Ising model on the spinel cation lattice, with J₁, J₂, J₄ and h

The infinite spinel cation lattice has sites (1,1,−3), (3,−1,−1) of type A and (0,0,0), (2,2,0), (2,0,2), (0,2,2) of type B, repeated with periods (4,4,0), (4,0,4) and (0,4,4), with metric R² = x² + y² + z². Each site has a spin σ = ±1, and H = Σ J σᵢσⱼ − Σ h σᵢ, counting each pair once, with couplings labelled by symmetry class.

class | R² | example | pairs per site
1 | 8 | (0,0,0) to (2,2,0), B–B | 2
2 | 11 | (−3,1,1) to (0,0,0), A–B | 4
4 | 24 | (0,0,0) to (4,−2,2), B–B | 4

Bound the ground-state energy per site, E₀, for (J₁, J₂, J₄, h) = (−5, −2, 2, 1), (3, −1, −1, 4), (5, 1, −2, 5), (2, −1, 2, 12), (10, 5, −2, 15) and (−4, 1, 2, 17).

With spatial averages M = ⟨σ⟩ and C = ⟨σᵢσⱼ⟩, the energy per site is E = 2J₁C₁ + 4J₂C₂ + 4J₄C₄ − (1/3)hM_A − (2/3)hM_B. An inequality that holds in every state of a small cluster can be averaged over all the cluster's symmetry images. That makes it a linear constraint on these moments in any configuration, periodic or not. Below, a, b, c, … are the values on a cluster's sites, in order, and brackets give the classes of their pairs. Each step adds a constraint that the last optimum violates, and minimizes E again. The steps were picked from a wider search, with the final certificate known.

For (−5, −2, 2, 1), E = −(1/3)M_A − (2/3)M_B − 10C₁ − 8C₂ + 8C₄. Term by term, E ≥ −27 at the moments (M_A, M_B, C₁, C₂, C₄) = (1, 1, 1, 1, −1).
On the pair a (0,0,0), b (4,−2,2) [types BB; in class 4], L₁ = ⟨(1−a)(1−b)⟩ = 1 − 2M_B + C₄ ≥ 0. It was −2 at the last optimum; now linear programming gives E ≥ −79/3 at (1, 0, 1, 1, −1).
On (0,0,0), (−3,1,1) [types BA; in class 2], L₂ = ⟨(1+a)(1−b)⟩ = 1 − M_A + M_B − C₂ ≥ 0. It was −1; now E ≥ −26 at (0, 0, 1, 1, −1).
On the triangle a (−2,−2,0), b (0,0,0), c (2,0,2) [types BBB; ab, bc in class 1; ac in 4], ⟨(a−b+c)²⟩ = 3 − 4C₁ + 2C₄ ≥ 1, as the sum is odd, so L₃ = 1 − 2C₁ + C₄ ≥ 0. It was −2; now E ≥ −16 at (0, 0, 0, 1, −1).
On (0,0,0), (−3,1,1), (−2,4,2) [types BAB; ab, bc in 2; ac in 4], (a−b+c)² ≥ 1 gives L₄ = 1 − 2C₂ + C₄ ≥ 0. It was −2; now E ≥ −11 at (1, 1, 1, 1, 1).
The certificate is E + 11 = (1/3)L₁ + 5L₃ + (8/3)L₄ + (1/3)(1 − M_A) + (8/3)(1 − C₂), in which no term is negative. From above, a search of periodic cells suggests σ = +1 everywhere. Per cell 0 of 12, 0 of 24 and 0 of 24 pairs are antiparallel, which matches the optimum, so E₀ = −11.
Relative to the ordering energy (a uniformly random configuration’s energy minus this one’s), 11, the gap went 145%, 139%, 136%, 45%, 0, and dropping one constraint reopens it to 67% (L₃) or 45% (L₄). Dropping just L₁ costs nothing. As M_B = 1 − (1/2)L₁ + (1/2)L₄ − (1 − C₂), and M_B ≤ 1 always, any configuration within ε of E₀ has 1 − (3/2)ε ≤ M_B ≤ 1.

For (3, −1, −1, 4), E = −(4/3)M_A − (8/3)M_B + 6C₁ − 4C₂ − 4C₄. With L₁ to L₄, E ≥ −18 at (1, 1, −1, 1, 1).
On (0,0,0), (2,2,0) [types BB; in class 1], L₅ = ⟨(1−a)(1−b)⟩ = 1 − 2M_B + C₁ ≥ 0. It was −2; now E ≥ −14 at (0, 0, −1, 1, 1).
On (0,0,0), (2,2,0), (4,−2,2) [types BBB; ab in 1; ac, bc in 4], (a+b−c)² ≥ 1 gives L₆ = 1 + C₁ − 2C₄ ≥ 0. It was −2; now E ≥ −26/3 at (1/2, 0, −1, 1/2, 0).
On (0,0,0), (−3,1,1), (0,2,2) [types BAB; ac in 1; ab, bc in 2], (a−b+c)² ≥ 1 gives L₇ = 1 + C₁ − 2C₂ ≥ 0. It was −1; now E ≥ −22/3 at (1, 0, −1, 0, 0).
On (0,0,0), (2,2,0), (2,0,2) [types BBB; all pairs in class 1], (a+b+c)² ≥ 1 gives L₈ = 1 + 3C₁ ≥ 0. It was −2; now E ≥ −62/9 at (1, 1/3, −1/3, 1/3, 1/3).
On the regular tetrahedron a (0,0,0), b (2,2,0), c (2,0,2), d (0,2,2) [types BBBB; all pairs in class 1], ⟨(a+b+c+d−1)²⟩ = 5 − 8M_B + 12C₁ ≥ 1, so L₉ = 1 − 2M_B + 3C₁ ≥ 0. It was −2/3; now E ≥ −20/3 at (1, 1/2, 0, 1/2, 1/2).
The certificate is E + 20/3 = (4/3)L₂ + (5/3)L₅ + 2L₆ + (4/3)L₇ + (1/3)L₉. Take σ = −1 only at (4,2,−2), (0,0,0), (−2,4,2), (2,−2,4), with periods (8,0,0), (0,8,0), (0,0,8) (24-site cell). Per cell 24 of 48, 24 of 96 and 24 of 96 pairs are antiparallel, which matches the optimum, so E₀ = −20/3.
Relative to the ordering energy, 20/3, the gap went 170%, 110%, 30%, 10%, 3.3%, 0, and dropping one constraint reopens it to 6.0% (L₅), 30% (L₆), 10% (L₇) or 3.3% (L₉). Dropping just L₂ costs nothing. For general couplings the multipliers are h/3 on L₂, (2h − 3J₁ − 3J₂ − 3J₄)/3 on L₅, −2J₄ on L₆, (−12J₂ − h)/6 on L₇ and (6J₁ + 6J₂ + 6J₄ − h)/6 on L₉. Varying J₂ alone, the proof holds for −4/3 ≤ J₂ ≤ −1/3. Below −4/3 the structure is beaten by σ = +1 everywhere, with moments (1, 1, 1, 1, 1).

For (5, 1, −2, 5), E = −(5/3)M_A − (10/3)M_B + 10C₁ + 4C₂ − 8C₄. With L₁ to L₉, E ≥ −35/3 at (1, 0, −1/3, −1, 1/3).
On the sites of L₂, L₁₀ = ⟨(1−a)(1−b)⟩ = 1 − M_A − M_B + C₂ ≥ 0. It was −1; now E ≥ −10 at (0, 0, −1/3, −1, 1/3).
On the sites of L₇, (a+b+c)² ≥ 1 gives L₁₁ = 1 + C₁ + 2C₂ ≥ 0. It was −4/3; now E ≥ −76/9 at (2/3, 0, −1/3, −1/3, 1/3).
On the tetrahedron a (3,−1,−1), b (0,0,0), c (2,2,0), d (2,0,2) [types ABBB; bc, bd, cd in 1; ab, ac, ad in 2], ⟨(a+b+c+d−1)²⟩ = 5 − 2M_A − 6M_B + 6C₁ + 6C₂ ≥ 1, so L₁₂ = 2 − M_A − 3M_B + 3C₁ + 3C₂ ≥ 0. It was −2/3; now E ≥ −71/9 at (1, −1/3, −1/3, −1/3, 1/3).
On the sites of L₉, ⟨(a+b+c+d+1)²⟩ = 5 + 8M_B + 12C₁ ≥ 1, so L₁₃ = 1 + 2M_B + 3C₁ ≥ 0. It was −2/3; now E ≥ −23/3 at (1, 0, −1/3, 0, 1/3).
The certificate is E + 23/3 = 4L₆ + (1/4)L₉ + (1/2)L₁₀ + (7/6)L₁₂ + (7/12)L₁₃. Take σ = −1 only where 2x + y ≡ 0, 6 mod 8 (12-site cell). Per cell 16 of 24, 24 of 48 and 16 of 48 pairs are antiparallel, which matches the optimum, so E₀ = −23/3.
Relative to the ordering energy, 23/3, the gap went 52%, 30%, 10%, 2.9%, 0, and dropping one constraint reopens it to 70% (L₆), 10% (L₁₂) or 2.9% (L₁₃). Dropping just L₉ or L₁₀ costs nothing. The simpler choice of σ = −1 on type A and σ = +1 on type B has moments (−1, 1, 1, −1, 1), so the certificate's nonzero terms are L₉ = 2 and L₁₃ = 6, and it lies (1/4)·2 + (7/12)·6 = 4 above the lower bound.

For (2, −1, 2, 12), E = −4M_A − 8M_B + 4C₁ − 4C₂ + 8C₄. With L₁ to L₁₃, E ≥ −40/3 at (1, 0, −1/3, 0, −1).
On (−4,2,−2), (0,0,0), (−2,4,2) [types BBB; all pairs in class 4], (a+b+c)² ≥ 1 gives L₁₄ = 1 + 3C₄ ≥ 0. It was −2; now E ≥ −100/9 at (1, 1/3, −1/9, 1/3, −1/3).
On the tetrahedron a (−2,−2,0), b (0,0,0), c (2,0,2), d (0,2,2) [types BBBB; ab, bc, bd, cd in 1; ac, ad in 4], ⟨(a+b+c+d−1)²⟩ = 5 − 8M_B + 8C₁ + 4C₄ ≥ 1, so L₁₅ = 1 − 2M_B + 2C₁ + C₄ ≥ 0. It was −2/9; now E ≥ −32/3 at (1, 1/3, 0, 1/3, −1/3).
On a (0,−2,−2), b (6,0,−2), c (4,2,−2), d (6,−2,0), e (0,0,0), f (2,2,0), g (4,−2,2) [types BBBBBBB; ae, bc, bd, cf, dg, ef in 1; af, bf, bg, cd, ce, eg, fg in 4; ac, ag, cg, df in a further class 6′, with R² = 32; ab, ad, be, de in a further class 7, with R² = 40], ⟨(2b+c+d+e+f+2g−a−2)²⟩ = 17 − 28M_B + 14C₁ + 22C₄ ≥ 1, so L₁₆ = 8 − 14M_B + 7C₁ + 11C₄ ≥ 0. It was −1/3; now E ≥ −21/2 at (1, 3/8, 0, 3/8, −1/4).
On a (−2,0,−2), b (−4,2,−2), c (−2,−2,0), d (0,0,0), e (2,2,0), f (0,2,2), g (−2,4,2) [types BBBBBBB], add these lines, whose means follow the arrows:
  −(b + g) − 2(a + c + d + e + f) → −12M_B
  ac + ad + cd + de + df + ef → 6C₁
  ae + af + bc + bd + bg + cf + dg + eg → 8C₄
Over 2⁷ states the least sum is −6, so L₁₇ = 3 − 6M_B + 3C₁ + 4C₄ ≥ 0. It was −1/4; now E ≥ −92/9 at (1, 1/3, 1/9, 1/3, −1/3).
The certificate is E + 92/9 = 2L₄ + (2/9)L₁₄ + (4/3)L₁₇ + 4(1 − M_A). Take σ = −1 only where z ≡ 0 mod 6 (18-site cell). Per cell 16 of 36, 24 of 72 and 48 of 72 pairs are antiparallel, which matches the optimum, so E₀ = −92/9.
Relative to the ordering energy, 92/9, the gap went 30%, 8.7%, 4.3%, 2.7%, 0, and dropping one constraint reopens it to 1.7% (L₁₄) or 2.7% (L₁₇). Dropping just L₄ costs nothing. The simpler choice of σ = −1 only where x − y + z ≡ 4 mod 8 (6-site cell) has moments (1, 1/2, 0, 1/2, 0), so the certificate's nonzero term is L₁₄ = 1, and it lies (2/9)·1 = 2/9 above the lower bound.

For (10, 5, −2, 15), E = −5M_A − 10M_B + 20C₁ + 20C₂ − 8C₄. With L₁ to L₁₇, E ≥ −86/5 at (4/5, −1/5, −1/5, −2/5, 2/5).
On a (3,−1,−1), b (−1,3,−1), c (0,0,0), d (2,2,0), e (2,0,2), f (0,2,2), g (−1,−1,3) [types AABBBBA], add:
  −(a + b + g) → −3M_A
  −(d + e + f) − 2c → −5M_B
  cd + ce + cf + de + df + ef → 6C₁
  ac + ad + ae + bc + bd + bf + cg + eg + fg → 9C₂
Over 2⁷ states the least sum is −5, so L₁₈ = 5 − 3M_A − 5M_B + 6C₁ + 9C₂ ≥ 0. It was −6/5; now E ≥ −16 at (0, 0, −1/3, −1/3, 1/3).
On a (2,−2,−4), b (4,0,−4), c (1,1,−3), d (2,−4,−2), e (0,−2,−2), f (6,0,−2), g (4,2,−2), k (3,−1,−1), l (4,−4,0), m (6,−2,0), o (0,0,0), p (2,2,0), r (1,−3,1), s (5,1,1), t (4,−2,2), u (2,0,2), v (0,2,2) [types BBABBBBABBBBAABBB], add:
  12(op + ou + ov + pu + pv + uv) + 3(eo + gp + tu) + 2(ae + bg + de + fg + lt + mt) + ad + bf + lm → 96C₁
  4(co + cp + or + ps + ru + su) + 2(ac + bc + ce + cg + dr + er + fs + gs + lr + ms + rt + st) + ak + bk + dk + ek + fk + gk + kl + km + ko + kp + kt + ku → 60C₂
  −(ag + be + dt + el + ft + gm) − 2(af + al + bd + bm + dm + fl) − 3(ep + eu + go + gu + ot + pt) → −36C₄
  4(cv + rv + sv) − 2(ar + bs + cd + cf + ls + mr) → 0, in a further class 5, with R² = 27
  ap + bo + du + fu + lo + mp − 2(eg + et + gt) → 0, in class 6′
Over 2¹⁷ states the least sum is −60, so L₁₉ = 5 + 8C₁ + 5C₂ − 3C₄ ≥ 0. It was −1/3; now E ≥ −253/16 at (−1/16, 1/16, −1/4, −3/8, 3/8).
On a cluster of 17 sites, optimized weights (not listed), checked on all 2¹⁷ states, give L₂₀ = 72 − 11M_A − 25M_B + 93C₁ + 96C₂ − 33C₄ ≥ 0. It was −1/2; now E ≥ −10229/648 at (−1/72, 11/216, −43/162, −115/324, 119/324).
The certificate is E + 10229/648 = (71/27)L₆ + (635/648)L₁₂ + (185/162)L₁₈ + (23/72)L₁₉ + (35/648)L₂₀. Take σ = −1 only at (1,1,−3), (−2,0,−2), (−2,−2,0), (1,5,1), (2,0,2), (0,2,2), (4,0,4), (−2,2,4), (0,−2,6), (0,0,8), with periods (8,0,0), (0,8,0), (4,4,8) (24-site cell). Per cell 32 of 48, 56 of 96 and 32 of 96 pairs are antiparallel, and the moments are (1/2, 0, −1/3, −1/6, 1/3), so −10229/648 ≤ E₀ ≤ −91/6. The gap, (23/72)·(1/2) + (35/648)·(17/2) = 401/648, comes from L₁₉ = 1/2 and L₂₀ = 17/2. The search did not close it.
Relative to the ordering energy, 91/6, the gap went 13%, 5.5%, 4.3%, 4.1%, and dropping one constraint widens it to 24% (L₆), 4.5% (L₁₂), 12% (L₁₈), 4.4% (L₁₉) or 4.3% (L₂₀). The simpler choice of σ = −1 only where 2x + y ≡ 0, 6 mod 8 (12-site cell) has moments (1, 0, −1/3, 0, 1/3), so the certificate's nonzero terms are L₁₉ = 4/3 and L₂₀ = 19, and it lies (23/72)·(4/3) + (35/648)·19 = 941/648 above the lower bound.

For (−4, 1, 2, 17), E = −(17/3)M_A − (34/3)M_B − 8C₁ + 4C₂ + 8C₄. With L₁ to L₂₀, E ≥ −121/9 at (1, 1/3, 1/3, 1/3, −1/3).
On a (0,−2,−2), b (6,0,−2), c (6,−2,0), d (0,0,0), e (2,2,0), f (4,−2,2), g (2,0,2) [types BBBBBBB; ad, bc, cf, de, dg, eg, fg in 1; ae, ag, be, bf, cg, df, ef in 4; af, bg, ce in 6′; ab, ac, bd, cd in 7], ⟨(a+b−c+d+e+2f−g−1)²⟩ = 11 − 8M_B − 10C₁ + 16C₄ ≥ 1, so L₂₁ = 5 − 4M_B − 5C₁ + 8C₄ ≥ 0. It was −2/3; now E ≥ −281/21 at (1, 3/7, 3/7, 3/7, −1/7).
On a cluster of 18 sites, optimized weights (not listed), checked on all 2¹⁸ states, give L₂₂ = 37 − 26M_B − 44C₁ + 53C₄ ≥ 0. It was −4/7; now E ≥ −361/27 at (1, 4/9, 4/9, 4/9, −1/9).
The certificate is E + 361/27 = (185/54)L₁ + (97/27)L₃ + 4L₁₀ + (1/54)L₂₂ + (5/3)(1 − M_A). Take σ = −1 only at (0,−2,−2), (−2,0,−2), (−2,−2,0), (0,0,0), with periods (8,0,0), (0,8,0), (0,0,8) (24-site cell). Per cell 12 of 48, 24 of 96 and 48 of 96 pairs are antiparallel, and the moments are (1, 1/2, 1/2, 1/2, 0), so −361/27 ≤ E₀ ≤ −40/3. The gap, (1/54)·2 = 1/27, comes from L₂₂ = 2. The search did not close it.
Relative to the ordering energy, 40/3, the gap went 0.83%, 0.36%, 0.28%, and dropping one constraint widens it to 8.2% (L₁), 14% (L₃), 38% (L₁₀) or 0.36% (L₂₂). The simpler choice of σ = +1 everywhere has moments (1, 1, 1, 1, 1), so the certificate's nonzero term is L₂₂ = 20, and it lies (1/54)·20 = 10/27 above the lower bound.

The searches whose results were kept took 4 s.